Onsager's bound for 38 ions in an anisotropic harmonic trap

38 classical point ions move in three dimensions: 30 of kind A (charge q = 1) and 8 of kind B (charge q = 4). A pair at distance r has the energy qq′/r, and the trap gives each particle q(x² + 16y² + 16z²)/2. Enclose the lowest energy E₀.

Bounds are rounded outwards (lower ones down, upper ones up), and the balanced spring constants down. Gaps come from the printed bounds.

Onsager's idea is to smear each charge over a ball of radius a. By Newton's theorem that can only lower the repulsions, and it adds the self-energy 3q²/(5a). The result is a charged fluid, whose energy is convex in its density, so it can't lie below the fluid's equilibrium.

The fluid. A uniform ellipsoid with charge Q = 62 cancels the trap if its semi-axes have the product 3Q/33 = 62/11 and its depolarizing factors are 1/33, 16/33 and 16/33. The semi-axes X, Y, Z = 6.9166, 0.90273, 0.90273 balance spring constants of 0.99998, 15.99964, 15.99964, just below the true ones, which keeps the bound valid. Its energy is 0.9Q² R_F(X², Y², Z²) = 3459.6 × 0.397396 ≈ 1374.83, with Carlson's elliptic integral.

Smearing also raises a particle's trap energy by (33/10)qa². The two costs are least at a³ = (1/11)q, when the ball has the fluid's density, and then total 0.9q²/a. The table uses the unrounded a.
kind | a | cost each | cost in all
A | 0.4496 | 2.00158 | 60.05
B | 0.7138 | 20.17468 | 161.40
Subtracting 221.45 gives E₀ ≥ 1153.38.

The best of 300 numerical descents gives 1153.38 ≤ E₀ ≤ 1158.50. Smearing adds 4.474 to each of its second moments Σqx², which the table compares with the fluid's.
axis | fluid's edge | farthest particle | fluid's moment | crystal's | smeared crystal's
x | 6.92 | 5.47 | 593.2 | 582.1 | 586.6
y | 0.90 | 0.64 | 10.11 | 5.698 | 10.17
z | 0.90 | 0.62 | 10.11 | 6.192 | 10.67

Overlapping balls account for 7.3% of the gap (uncertified, from unrounded values): 49 AA pairs within 0.90, the closest at 0.69 (1.7%); 43 AB pairs within 1.16, the closest at 0.91 (4.7%) and 3 BB pairs within 1.43, the closest at 1.20 (0.9%). The rest is the smeared crystal's energy above the fluid's. Relative to the correlation energy, 216.3, by which the crystal undercuts the 1374.83 of the fluid, the gap is 2.4%. Other shapes, each at its best size, do no better:
smearing | lower bound | gap
hollow spheres | 1142.3 | 7.5%
Gaussian clouds | 1145.8 | 5.9%
balls of one radius, 0.614 | 1143.3 | 7.0%

By the virial theorem the trap holds a third of E₀, so in any ground state its energy is between 384.46 and 386.17.